Weighted clusters for the spin-1/2 XXZ model on a bond-depleted face-centred cubic lattice, J = (1, 1, 1), Δ = −0.5

Spins 1/2 sit on an infinite face-centred cubic lattice with 1/3 of its bonds removed. Its 3D cell has four sites (A1, A2, B1, B2), and B1(0,1,0) is B1 shifted by (0,1,0) cells. Each cell's 16 bonds form three symmetry classes:
class 1, J₁ = 1: A1–B1, A1–B1(0,1,0), A1–B2, A1–B2(−1,0,0), A2–B1, A2–B1(0,1,0), A2–B2, A2–B2(−1,0,0) (making sheets)
class 2, J₂ = 1: A1–A2(0,0,−1), A1–A2(−1,0,−1), A1–A2(0,1,−1), A1–A2(−1,1,−1) (making sheets)
class 3, J₃ = 1: B1–B2, B1–B2(−1,0,0), B1–B2(0,−1,0), B1–B2(−1,−1,0) (making sheets)
H = Σ J (SˣᵢSˣⱼ + SʸᵢSʸⱼ + Δ SᶻᵢSᶻⱼ) counts each bond once, with Δ = −0.5 and ħ = 1. Bound the ground-state energy per site, e.

Bounds are rounded outwards (lower ones down, upper ones up), and a tiny safety margin can shift even round values. Unless stated otherwise, gaps and percentages come from the printed numbers.

Let t₁, t₂, t₃ be the means of ⟨SˣSˣ + SʸSʸ⟩ over each class and z₁, z₂, z₃ those of ⟨SᶻSᶻ⟩ over each class. Then e = 2t₁ + t₂ + t₃ − z₁ − 0.5 z₂ − 0.5 z₃. One bond splits by its total Sᶻ, with levels −0.375, 0.625, −0.125. Term by term, e ≥ −4 × 0.375 = −1.5000.

Any state bounds e from above. These repeat a unit along the given cell vectors, perhaps with commuting or disjoint gates on top, so that interval arithmetic can evaluate them on the infinite lattice.
optimized unit | repeated by | e ≤
eight unentangled spins | (1,0,0) (1,−1,2) (0,1,0) | −0.625 + 10⁻⁶
eight spins with 32 commuting gates exp(−iθSᶻSᶻ), one a bond, in local axes | (1,0,0) (1,−1,2) (0,1,0) | −0.6281
one 16-site cluster | (1,1,0) (1,−1,0) (0,1,−2) | −0.6262
one 16-site cluster joined by four 4-site gates | (1,1,0) (1,−1,2) (1,−1,0) | −0.6272

For Anderson's cluster bound, spread one cell's total couplings, 8 for t₁, 4 for t₂, 4 for t₃, −4 for z₁, −2 for z₂ and −2 for z₃, over the matching terms in a cluster, to make an operator W. Averaged over its symmetry copies, ⟨W⟩ = 4e in the ground state, so e ≥ λ/4 for its lowest eigenvalue λ. The weights can be tuned, and other terms added with weights that cancel over equivalent places, since neither changes that average. These are six of 50 clusters tried with tuned weights, each the best trade-off of bound and simplicity in its size range, except V, picked as a weaker contrast:
I, A1 with five of its eight neighbours: A1, B1, B2, B2(−1,0,0), A2(0,0,−1), A2(−1,0,−1)
II, a class-1 bond with six of its twelve neighbours: A1, B1, A1(0,−1,0), A2, B2, B2(−1,0,0), A2(0,0,−1), A2(−1,0,−1)
III, A1 with its eight neighbours and one further site: A1, B1, B2, B1(0,1,0), B2(−1,0,0), A2, A2(0,0,−1), A2(−1,0,−1), A2(0,1,−1), A2(−1,1,−1)
IV, A1 with its eight neighbours and three further sites: A1, B1, B2, B2(−1,0,0), B1(0,1,0), A2, A2(0,0,−1), A2(−1,0,−1), A2(0,1,−1), A2(−1,1,−1), A1(1,0,0), A1(−1,0,0)
V, a class-3 bond with eight of its twelve neighbours and two further sites: B1, B2, A1, A2, B1(0,1,0), B2(−1,0,0), A2(0,0,−1), A1(1,−1,1), A1(1,0,0), A1(0,−1,0), A2(1,0,0), A2(0,−1,0)
VI, A1 with its eight neighbours and five further sites: A1, B1, B2, B1(0,1,0), B2(−1,0,0), A2, A2(0,0,−1), A2(−1,0,−1), A2(0,1,−1), A2(−1,1,−1), A1(1,0,0), A1(−1,0,0), A1(0,1,0), A1(0,−1,0)

The table has certified lower bounds on e, with the number of free weights in brackets. The gap is from a row's best bound to the best trial state's energy, relative to that energy's magnitude, 0.6281.
cluster | sites | bonds by class | equal weights | tuned weights | added pair terms | added four-site terms | gap | seconds
I | 6 | 3+2+2 | −0.7713 | −0.6610 (2) | −0.6608 (4) | −0.6585 (7) | 4.8% | 0.2
II | 8 | 7+4+2 | −0.7264 | −0.6528 (10) | −0.6520 (14) | −0.6503 (54) | 3.5% | 0.9
III | 10 | 8+4+4 | −0.6436 | −0.6427 (2) | none free | −0.6425 (11) | 2.3% | 0.9
IV | 12 | 10+8+4 | −0.6926 | −0.6397 (10) | −0.6390 (20) | not run | 1.7% | 2
V | 12 | 12+6+4 | −0.7152 | −0.6485 (10) | −0.6485 (16) | not run | 3.2% | 3
VI | 14 | 12+12+4 | −0.6856 | −0.6375 (6) | −0.6371 (10) | not run | 1.4% | 6
On VI, tuned weights close 84% of the gap from −0.6856 and added pair terms 0.70%. The 10 sites of III beat the 12 of V by 0.006.

Number the sites of IV from 1 to 12. Each row's terms share its weight evenly.
for | terms | equal weight | mean in a ground state of that W | tuned weight
t₁ | 1–2, 1–5 | 1.6 | 0.080 | 3
t₁ | 1–3, 1–4 | 1.6 | −0.205 | 3
t₁ | 2–6, 5–6 | 1.6 | 0.012 | 1
t₁ | 3–6, 4–6 | 1.6 | −0.118 | 1
t₁ | 3–11, 4–12 | 1.6 | −0.275 | 0
t₂ | 1–7, 1–8, 1–9, 1–10 | 2 | −0.278 | 3.3
t₂ | 7–11, 8–12, 9–11, 10–12 | 2 | −0.291 | 0.7
t₃ | 2–3, 2–4, 3–5, 4–5 | 4 | −0.232 | 4
z₁ | 1–2, 1–5 | −0.8 | 0.026 | −1.5
z₁ | 1–3, 1–4 | −0.8 | −0.016 | −1.3
z₁ | 2–6, 5–6 | −0.8 | 0.070 | −0.6
z₁ | 3–6, 4–6 | −0.8 | 0.012 | −0.6
z₁ | 3–11, 4–12 | −0.8 | −0.037 | 0
z₂ | 1–7, 1–8, 1–9, 1–10 | −1 | −0.042 | −1.6
z₂ | 7–11, 8–12, 9–11, 10–12 | −1 | −0.048 | −0.4
z₃ | 2–3, 2–4, 3–5, 4–5 | −2 | −0.029 | −2
Equal weights let t₁ be −0.275 on 3–11 but 0.080 on the equivalent 1–2. Tuning gives these two terms the weights 0 and 1.5, and both means become −0.139 in a mixture of the tuned W's lowest states. For total Sᶻ = 0, 1, 2, 3, 4, W's lowest levels are −2.5589, −2.5556, −2.5336, −2.4937, −2.4257, and no other sector goes below the least of them. With these rounded weights, interval Cholesky factorization proves W ≥ −2.5589, so e ≥ −0.6398. The table's −0.6397 comes from a separate certificate, with the weights tuned to seven decimals.

That optimum still tells apart operators that the lattice makes equivalent. Added terms equalize the sets (a) and (b) in turn, each the best of up to four tried, using four of the ten further free weights.
set | added terms | mean just before its turn | weight
(a) | SˣSˣ + SʸSʸ on 1–11, 1–12 | 0.261 | −0.801
(a) | SˣSˣ + SʸSʸ on 7–8, 9–10 | 0.271 | −0.246
(a) | SˣSˣ + SʸSʸ on 7–9, 8–10 | 0.274 | 1.047
(b) | Sᶻ₁Sᶻ₁₁, Sᶻ₁Sᶻ₁₂ | −0.018 | −0.639
(b) | Sᶻ₇Sᶻ₈, Sᶻ₉Sᶻ₁₀ | −0.017 | −0.276
(b) | Sᶻ₇Sᶻ₉, Sᶻ₈Sᶻ₁₀ | −0.016 | 0.915
The 16 earlier weights are now 2.833, 2.834, 1.165, 1.166, 0.002, 4.174, −0.174, 4, −1.234, −1.238, −0.75, −0.755, −0.023, −2.435, 0.435, −2. With this rounding, W ≥ −2.5560, so e ≥ −0.6390, a gain of 0.0008. With unrounded weights, the two steps bring 63% and 37% of the gain.

The best lower bound is the table's entry for VI with added pair terms, whose certificate isn't printed. So −0.6371 ≤ e ≤ −0.6281, which is 0.0031 to 0.0121 below the unentangled state's −0.625. Diagonalizing 16 sites with periods (1,1,−1) (1,0,1) (1,−2,1) gives an uncertified −0.5511, which the upper bound rules out for the infinite lattice.
uncertified mean | optimum of cluster VI | best trial state | difference × coefficient in e
t₁ | −0.1432 | −0.1236 | 0.0392
t₂ | −0.2771 | −0.2605 | 0.0166
t₃ | −0.0998 | −0.1265 | −0.0267
z₁ | −0.0159 | 0.0000 | −0.0159
z₂ | −0.0289 | −0.0124 | −0.0083
z₃ | 0.0082 | −0.0002 | 0.0042
The last column adds up to 0.0091, which differs from cluster VI's gap of 0.0090 owing to rounding.

Retuning cluster IV, without added terms, at other values of Δ gives these bounds, beside some of its uncertified means:
Δ | e ≥ | z₁ | z₂ | z₃
−1.1 | −1.1001 | 0.25 | 0.25 | 0.25
−0.9 | −0.9001 | 0.25 | 0.25 | 0.25
−0.7 | −0.7066 | 0.20 | 0.13 | 0.24
−0.3 | −0.6669 | −0.03 | −0.03 | −0.07
−0.1 | −0.6990 | −0.03 | −0.03 | −0.08
0.3 | −0.7739 | −0.04 | −0.03 | −0.09
Used as a trial state at another Δ, the original ground state has energy e + (2z₁ + z₂ + z₃)(Δ + 0.5), which can't be below that row's bound. Since e ≤ −0.6281, Δ = −0.1 gives 2z₁ + z₂ + z₃ ≥ (−0.6990 + 0.6281)/0.4 ≥ −0.178 and Δ = −0.7 gives 2z₁ + z₂ + z₃ ≤ (−0.7066 + 0.6281)/(−0.2) ≤ 0.393.